Quantum bond vibrations in a C₁₅H₉⁻ skeleton with one four-membered ring, one five-membered ring and two six-membered rings

In a Su–Schrieffer–Heeger model without Coulomb terms, 16 π electrons in all, each of spin ½, move on 15 carbon atoms, bonded along 1–2–3–4–5–6–7–8–9–1, 3–7, 4–11–12–13–14–15–10–11, 5–10. The one-electron matrix h has −t on each of the 18 bonds, and each t is the coordinate of its own untruncated oscillator, with the potential (t − 1)²/κ and the quantum ω. In units of an unstrained bond's hopping, κ = 0.5 and ω = 0.2. Enclose the ground energy E, counted from the free oscillators' zero-point energy.

Bounds are rounded outwards (lower ones down, upper ones up), and both terms of a bond's energy are rounded so as to lower it. The tables' gaps come from the printed numbers.

At t = 1, det(x + h) = (x − 1)(x + 1)(x¹³ − 17x¹¹ + 107x⁹ − 2x⁸ − 315x⁷ + 14x⁶ + 450x⁵ − 32x⁴ − 284x³ + 28x² + 54x − 8). The occupied Hückel levels are −2.616, −2.066, −1.582, −1.299, −1.140, −1.000, −0.514, −0.155, which before rounding give −20.745. A Lewis structure that doubles 1–9, 3–4, 5–6, 7–8, 10–15, 11–12, 13–14, at t = 1.5, gives E ≤ −7·2.5 = −17.5.

At any geometry the electrons' energy is at least −tr|X| + μ, with X = h − μ, and tr|X| ≤ tr(A + XA⁻¹X)/2 for every matrix A > 0. That is quadratic in the t's, so H lies above a set of softened harmonic oscillators. For μ = 0 and a diagonal A, each atom adds −A/2. A bond gains −ct², with c the mean of 1/A on its two atoms, and its ground energy is −c/(1 − κc) + (ω/2)(√(1 − κc) − 1).
A = 2.1, as in McClelland's bound, gives E ≥ −15·1.05 − 18(0.625 + 0.0128) = −27.2304. Better, take A = 1.9 on the nine atoms with two bonds and 2.3 on the six atoms with three bonds:
six bonds of type 2–2: c = 10/19, 1 − κc = 14/19, energy −0.7143 − 0.0142
six bonds of type 2–3: c = 210/437, 1 − κc = 332/437, energy −0.6326 − 0.0129
six bonds of type 3–3: c = 10/23, 1 − κc = 18/23, energy −0.5556 − 0.0116
So E ≥ −(9·1.9 + 6·2.3)/2 − 6·0.7285 − 6·0.6455 − 6·0.5672 = −27.0972.

From above, relaxing the bonds to t = 1 + κp, with p the bond order, moves the levels to −3.29, −2.69, −2.09, −1.68, −1.46, −1.32, −0.72, −0.26, at an elastic cost of 3.144. From the unrounded levels, that determinant gives E ≤ −23.874, and mixing in states with one phonon and one electron–hole pair gives E ≤ −23.963 (30 ms). The unrounded levels' HOMO–LUMO gap goes from 0.750 to 1.130. The tables give upper minus lower bound relative to the upper bound's gain over Hückel, here 3.218. The choice A = |X|, with μ at the Fermi level, makes the inequality exact at one geometry. At the relaxed one its diagonal is 1.77, 1.71, 2.04, 1.84, 1.94, 1.66, 2.04, 1.71, 1.76, 1.92, 1.94, 1.74, 1.76, 1.75, 1.75. The first two rows are worked above, and each later bound is a separate certificate with a full matrix A.
A | E ≥ | gap
a number | −27.2304 | 102%
by number of bonds | −27.0972 | 97%
|X| with every t ≈ 1.29 | −24.372 | 13%
|X| at the relaxed geometry | −24.250 | 8.9%
optimized (70 ms) | −24.240 | 8.6%

At the relaxed geometry the comparison potential touches the true one and is convex, so for classical nuclei that geometry is the global minimum (to 10⁻⁶ in energy). The optimized A leaves frequencies of 0.68 to 0.89 times ω. Against the determinant it loses 0.366, 2.4% of that in the potential's minimum and 97.6% in zero-point energy, while the phonon admixture gains 0.089. Uncertified:
bonds | Hückel p | relaxed t | mean t in the lower bound
1–2 | 0.72 | 1.37 | 1.36
1–9 | 0.60 | 1.29 | 1.29
2–3 | 0.56 | 1.27 | 1.27
3–4 | 0.55 | 1.28 | 1.27
3–7 | 0.49 | 1.25 | 1.24
4–5 | 0.53 | 1.28 | 1.26
4–11 | 0.32 | 1.14 | 1.15
5–6 | 0.69 | 1.35 | 1.34
5–10 | 0.28 | 1.12 | 1.13
6–7 | 0.54 | 1.27 | 1.27
7–8 | 0.57 | 1.28 | 1.28
8–9 | 0.71 | 1.37 | 1.36
10–11 | 0.54 | 1.28 | 1.27
10–15, 13–14 | 0.68 | 1.35 | 1.34
11–12 | 0.66 | 1.34 | 1.33
12–13 | 0.63 | 1.31 | 1.31
14–15 | 0.62 | 1.31 | 1.31

one change | range of relaxed t | E ≥, relaxed A | E ≥, optimized A | E ≤ | gap
ω = 0.03 | as above | −23.931 | −23.931 | −23.888 | 1.4%
ω = 0.3 | as above | −24.437 | −24.417 | −24.001 | 13%
ω = 0.5 | as above | −24.812 | −24.759 | −24.069 | 21%
ω = 1 | as above | −25.749 | −25.567 | −24.204 | 39%
κ = 0.1 | 1.03 to 1.07 | −21.456 | −21.456 | −21.390 | 10%
κ = 0.2 | 1.05 to 1.15 | −22.161 | −22.159 | −22.035 | 9.6%
κ = 0.3 | 1.08 to 1.22 | −22.861 | −22.857 | −22.678 | 9.3%
κ = 1.2 | 1.23 to 1.93 | −29.040 | −29.011 | −28.459 | 7.2%
κ = 1.5 | 1.27 to 2.20 | −31.083 | −31.041 | −30.391 | 6.7%